Handy–Bessis bounds for a linear rotor in the potential 8 cos²θ + 30 cos³θ, with M = 0

A linear rigid rotor at an angle θ to a field has H = J² + V, with V = 8 cos²θ + 30 cos³θ, in units of its rotational constant. Its angular momentum about the field is M = 0, and J is not truncated. Bound the lowest level of this sector, E₀.

Bounds, including derived ones, are rounded outwards (lower ones down, upper ones up). Widths and widening factors come from the printed numbers.

Let z = cos θ, with a prime for d/dz. The lowest state has no node, so μₜ = ∫zᵗψ dz are the moments of a positive measure. For a test function h, (H − E)h = R with
  R = (z² − 1)h″ + 2zh′ + (30z³ + 8z² − E)h.
At E = E₀, ∫Rψ dz = 0. Taking h = zᵗ gives
  30μₜ₊₃ + 8μₜ₊₂ + [t(t + 1) − E]μₜ − t(t − 1)μₜ₋₂ = 0
With μ₀ = 1, in terms of E, μ₁ and μ₂,
  μ₃ = (E − 8μ₂)/30
  μ₄ = (−4E − 30μ₁ + 15Eμ₁ + 32μ₂)/450
  μ₅ = (450 + 16E + 120μ₁ − 60Eμ₁ − 1478μ₂ + 225Eμ₂)/6750
  μ₆ = (−3600 − 2828E + 225E² + 39540μ₁ + 480Eμ₁ + 33424μ₂ − 3600Eμ₂)/202500

Their Hankel matrix must be positive, also when weighted by 1 − z². For instance,
  μ₂μ₄ − μ₃² = (−E² + 8Eμ₂ − 60μ₁μ₂ + 30Eμ₁μ₂)/900 ≥ 0
Where that fails, some h has R > 0, which the integral above forbids at E₀. At E = −16,
  h = −z³ + 5z² + 7z + 2.96
  h′ = −3z² + 10z + 7
  h″ = −6z + 10
  R = −30z⁶ + 142z⁵ + 250z⁴ + 116.8z³ + 133.68z² + 132z + 37.36
R is positive for −1 < z < 1. As h > 0 too, the local energy E + R/h exceeds E, and E₀ > −16 (Barta).
At E = −11.8,
  h = −z⁷ + z⁵ + z⁴ + 0.27z² + 0.086z + 0.081
  h′ = −7z⁶ + 5z⁴ + 4z³ + 0.54z + 0.086
  h″ = −42z⁵ + 20z³ + 12z² + 0.54
  R = −30z¹⁰ − 8z⁹ + 30z⁸ − 29.8z⁷ + 8z⁶ + 91.9z⁵ + 36.54z⁴ − 16.882z³ − 6.546z² + 1.1868z + 0.4158
R is positive for −1 < z < 1. Also h > 0, so E₀ > −11.8.
At E = −10.5,
  h = z⁵ + z⁴ + 0.5z³ + 0.2z² + 0.3z + 0.12
  h′ = 5z⁴ + 4z³ + 1.5z² + 0.4z + 0.3
  h″ = 20z³ + 12z² + 3z + 0.4
  R = 30z⁸ + 38z⁷ + 23z⁶ + 50.5z⁵ + 41.1z⁴ − 2.75z³ − 7.74z² + 0.75z + 0.86
R is positive for −1 < z < 1, with minimum 0.018 at z ≈ −0.880. Here h changes sign at z ≈ −0.459. Kept only where h < 0, so that hR < 0, the test function is a trial state of energy below E, so E₀ < −10.5.
At E = −11.4,
  h = z⁷ − z⁵ − 0.8z⁴ + 0.5z³ + 0.25z² + 0.24z + 0.045
  h′ = 7z⁶ − 5z⁴ − 3.2z³ + 1.5z² + 0.5z + 0.24
  h″ = 42z⁵ − 20z³ − 9.6z² + 3z + 0.5
  R = 30z¹⁰ + 8z⁹ − 30z⁸ + 35.4z⁷ + 8.6z⁶ − 71.9z⁵ − 15.92z⁴ + 34.97z³ + 14.31z² + 0.216z + 0.013
R is positive for −1 < z < 1, with minimum 0.0029 at z ≈ −0.923. Here h changes sign at z ≈ −0.209, so E₀ < −11.4.
The table has the best bounds found as more moments are used, each with an exactly checked h. Diagonalization guides the search for E. The interval's width is relative to the first excitation energy in this sector, E₁ − E₀ ≈ 13.1.

moments up to | matrix size | E₀ | width | seconds
z⁴ | 3 | [−21.1, 0.6] | 1.7 | 0.04
z⁶ | 4 | [−15.0, −6.2] | 0.67 | 0.04
z⁸ | 5 | [−12.6, −10.7] | 0.15 | 0.04
z¹⁰ | 6 | [−11.75, −11.46] | 0.022 | 0.05
z¹² | 7 | [−11.605, −11.572] | 0.0025 | 0.05
z¹⁴ | 8 | [−11.5883, −11.5852] | 2.4×10⁻⁴ | 0.05
z¹⁶ | 9 | [−11.58670, −11.58647] | 1.8×10⁻⁵ | 0.05
z²⁰ | 11 | [−11.5865765, −11.5865756] | 6.9×10⁻⁸ | 0.09

With moments up to z¹⁰: leaving out the matrix weighted by 1 − z² widens the interval to [−35.8, −11.46], by a factor of 84.

E₀ is concave in the coefficient of z³ in V, with slope ⟨z³⟩. The same method gives E₀ ≥ −10.845879 at 29 and E₀ ≥ −12.333126 at 31. The chords to E₀ ≤ −11.5865756 at 30 put ⟨z³⟩ in [−0.7466, −0.7406], and diagonalization gives −0.7437.

Let E* be the lowest level for M = 1. With test functions (1 − z²)^(1/2) h,
  R = (z² − 1)h″ + 4zh′ + (30z³ + 8z² + 2 − E)h
  30μₜ₊₃ + 8μₜ₊₂ + [(t + 1)(t + 2) − E]μₜ − t(t − 1)μₜ₋₂ = 0
  μ₃ = (−2 + E − 8μ₂)/30
  μ₄ = (8 − 4E − 90μ₁ + 15Eμ₁ + 32μ₂)/450
  μ₅ = (418 + 16E + 360μ₁ − 60Eμ₁ − 2828μ₂ + 225Eμ₂)/6750
At E = −2.8,
  h = −z⁷ + z⁶ + z⁵ + 0.7z⁴ − 0.7z³ + 0.4z² − 0.18z + 0.243
  h′ = −7z⁶ + 6z⁵ + 5z⁴ + 2.8z³ − 2.1z² + 0.8z − 0.18
  h″ = −42z⁵ + 30z⁴ + 20z³ + 8.4z² − 4.2z + 0.8
  R = −30z¹⁰ + 22z⁹ + 38z⁸ − 45.8z⁷ + 43.4z⁶ + 93.2z⁵ − 9.24z⁴ − 30.11z³ − 0.536z² + 2.616z + 0.3664
R is positive for −1 < z < 1, with minimum 0.021 at z ≈ −0.208. Also h > 0, so E* > −2.8.
At E = −2.2,
  h = z⁷ − 0.6z⁴ + 0.46z³ − 0.25z² + 0.32z − 0.116
  h′ = 7z⁶ − 2.4z³ + 1.38z² − 0.5z + 0.32
  h″ = 42z⁵ − 7.2z² + 2.76z − 0.5
  R = 30z¹⁰ + 8z⁹ + 56.2z⁷ + 9z⁶ − 45.82z⁵ − 11.72z⁴ + 9.292z³ + 2.722z² − 0.136z + 0.0128
R is positive for −1 < z < 1, with minimum 0.011 at z ≈ 0.0225. Here h changes sign at z ≈ 0.457, so E* < −2.2.
Moments up to z²⁰ put E* in [−2.3749671, −2.3749661], and E* − E₀ in [9.2116085, 9.2116104].